A moment hierarchy for spins 5/2 on a polyhedron of 14 triangles and 3 quadrilaterals

All 12 sites have spin s = 5/2. H = Σ J Sᵢ·Sⱼ over 27 bonds:
J = 1 on the path 1–2–…–12, 1–3, 1–4, 1–9, 2–6, 2–9, 3–6, 4–11, 4–12, 5–7, 5–11, 6–8, 7–10, 7–11, 8–10, 9–12, 10–12
It has 2.2×10⁹ states and 6 site symmetries. Enclose its ground-state energy E₀.

Bounds, including those in the coupled state's steps, are rounded outwards (lower ones down, upper ones up). Gaps and percentages come from the printed bounds.

Luttinger–Tisza. As a matrix, J + diag(μ) ⪰ 0 for μ = 1.61 on {1,2,3}, 3.09 on {4,6,9}, 2.33 on {5,8,12} and 1.76 on {7,10,11}. Then H + ½Σ μSᵢ² is a sum of squares, and E₀ ≥ −½Σ μ s(s+1) = −½(3×1.61×8.75 + 3×3.09×8.75 + 3×2.33×8.75 + 3×1.76×8.75) ≥ −115.369. With s² instead, unentangled states have ⟨H⟩ ≥ −82.407.

Or split H into solvable pieces and their symmetry images, and add up the minima. S(A) sums the spins on the sites A:
  0.5 S(1,2,9)² ≥ 0.5×(1/2)×(3/2) = 0.375; likewise S(1,3,4)² and S(2,3,6)²
  0.5 S₄·S(5,12) ≥ −0.5×(5/2)×(5 + 1) = −7.5; likewise S₆·S(5,8) and S₉·S(8,12)
  0.25 S(4,5,11)² ≥ 0.25×(1/2)×(3/2) = 0.1875; likewise S(4,11,12)², S(5,6,7)², S(6,7,8)², S(8,9,10)² and S(9,10,12)²
  0.25 S(5,7,11)² ≥ 0.25×(1/2)×(3/2) = 0.1875; likewise S(7,8,10)² and S(10,11,12)²
  0.25 S(7,10,11)² ≥ 0.25×(1/2)×(3/2) = 0.1875
Pairs in several pieces get their full J: 2×0.5 = 1 on 4–5, 4–11, 5–7, 7–10 (and pairs equivalent by symmetry). Subtract the squares' s(s+1) terms, 12×8.75 = 105. So E₀ ≥ 3×0.375 − 3×7.5 + 6×0.1875 + 3×0.1875 + 0.1875 − 105 = −124.5.

From above, couple spins of sizes a and b to c (a ⊗ b → c), step by step. In a coupled state Sᵢ acts as gᵢS(A) (projection theorem), with g = 1 at first. Joining A to B adds the energy K times the product S(A)·S(B), where K = Σ J gᵢgⱼ over the bonds between them:
  Align S(5,12) to 5: g = 1/2.
  Align S(6,9) to 5: g = 1/2.
  Align S(7,10) to 5: g = 1/2, inner bonds 1×6.25 = 6.25.
  S₁ with S₃, 5/2 ⊗ 5/2 → 2: product (6 − 8.75 − 8.75)/2 = −5.75, K = 1, energy −5.75; g scales by 1/2 and 1/2.
  S(7,10) with S₁₁, 5 ⊗ 5/2 → 5/2: product (8.75 − 30 − 8.75)/2 = −15, K = 2×1×(1/2) = 1, energy −15; g scales by (30 − 15)/8.75 = 12/7 and −5/7.
  S(1,3) with S(5,12), 2 ⊗ 5 → 7: product (56 − 6 − 30)/2 = 10, K = 0, energy 0; g scales by (6 + 10)/56 = 2/7 and 5/7.
  S(1,3,5,12) with S₄, 7 ⊗ 5/2 → 9/2: product (24.75 − 56 − 8.75)/2 = −20, K = 2×1×(1/7) + 2×1×(5/14) = 1, energy −20; g scales by (56 − 20)/24.75 = 16/11 and −5/11.
  S(1,3,4,5,12) with S₈, 9/2 ⊗ 5/2 → 7: product (56 − 24.75 − 8.75)/2 = 11.25, K = 0, energy 0; g scales by (24.75 + 11.25)/56 = 9/14 and 5/14.
  S(1,3,4,5,8,12) with S(7,10,11), 7 ⊗ 5/2 → 9/2: product (24.75 − 56 − 8.75)/2 = −20, K = 1×(−5/7)×(−45/154) + 2×1×(180/539)×(6/7) + 2×1×(−5/7)×(180/539) + 2×1×(5/14)×(6/7) = 6915/7546, energy < −18.32759; g scales by (56 − 20)/24.75 = 16/11 and −5/11.
  S(1,3,4,5,7,8,10,11,12) with S₂, 9/2 ⊗ 5/2 → 7: product (56 − 24.75 − 8.75)/2 = 11.25, K = 2×1×(1152/5929) = 2304/5929, energy < 4.37174; g scales by (24.75 + 11.25)/56 = 9/14 and 5/14.
  S(1…5,7,8,10,11,12) with S(6,9), 7 ⊗ 5 → 2: product (6 − 56 − 30)/2 = −40, K = 2×1×(5184/41503)×(1/2) + 2×1×(5/14)×(1/2) + 2×1×(12960/41503)×(1/2) + 2×1×(−135/539)×(1/2) + 2×1×(180/539)×(1/2) = 1487/1694, energy < −35.11216.
So E₀ ≤ 6.25 − 5.75 − 15 − 20 − 18.32759 + 4.37174 − 35.11216 < −83.568, with S = 2.

Matrix-product states of spin 2 keeping 10, 30, 100 and 300 multiplets (24 s) certify E₀ ≤ −88.837, −92.100, −93.873 and −94.086. From below, minimize ⟨H⟩ over moments that obey ⟨O†O⟩ ≥ 0 for O in a growing span of operators, and two commutator conditions that any ground state meets. Quadratics are Sᵢ·Sⱼ, Sᵢ×Sⱼ and the symmetric traceless tensors SᵢᵃSⱼᵇ (also with i = j). Gaps are relative to the best trial energy, −94.086:
  the identity and the 12 spins, which is Luttinger–Tisza with the best μ (16 moments, <0.1 s): E₀ ≥ −115.098, gap 22%
  + quadratics on the 27 bonds (222 moments, 0.1 s): E₀ ≥ −98.250, gap 4.4%
  + quadratics on 60 pairs within distance 2 (426 moments, 0.4 s): E₀ ≥ −97.109, gap 3.2%
  + quadratics on all 66 pairs (426 moments, 0.4 s): E₀ ≥ −96.916, gap 3.0%
  + ⟨[H, Sᵢ·Sⱼ×Sₖ]⟩ = 0 (426 moments, 0.3 s): E₀ ≥ −96.830, gap 2.9%
  + ⟨[O†, [H, O]]⟩ ≥ 0 (426 moments, 1 s): E₀ ≥ −96.477, gap 2.5%
So −8.0398 ≤ E₀/12 ≤ −7.8405. Entanglement gains at least −82.407 + 94.086 = 11.679, and the enclosure's width, 2.391, is 20% of that.

The quadratics gain 18.182 in reaching −96.916. That bound falls to −99.054 (12% of the gain lost) without Sᵢ·Sⱼ, falls to −112.221 (84% of the gain lost) without Sᵢ×Sⱼ and falls to −97.054 (under 1% of the gain lost) without the tensors.

Uncertified mean ⟨Sᵢ·Sⱼ⟩ in the last relaxation (trial state in brackets), for 36 of the 66 pairs:
  distance 1: −1.99 (−1.73) on 3 pairs like 1–2, −4.39 (−4.33) on 6 pairs like 1–4, −5.34 (−5.38) on 6 pairs like 4–5, −1.76 (−1.60) on 3 pairs like 4–11, −3.09 (−2.94) on 6 pairs like 5–7, −2.78 (−2.73) on 3 pairs like 7–10
  distance 2: 2.97 (3.01) on 6 pairs like 1–5
  distance 3: −6.10 (−5.54) on 3 pairs like 1–7
The pieces' gap of 32% arises as the trial state's unrounded correlations give 0.5 S(1,2,9)² ≈ 2.7 against 0.375, 0.5 S₄·S(5,12) ≈ −5.4 against −7.5, 0.25 S(4,5,11)² ≈ 1.6 against 0.1875, 0.25 S(5,7,11)² ≈ 2.3 against 0.1875 and 0.25 S(7,10,11)² ≈ 2.5 against 0.1875.

With ⟨H⟩ at most the trial energy, quadratics and commutators certify that in any ground state ⟨Sᵢ·Sⱼ⟩, averaged over the 3 pairs like 4–11, is in [−3.9, 0.95], which leaves its sign open. Likewise S(S+1) ≤ 25.6, so the total spin is at most 4.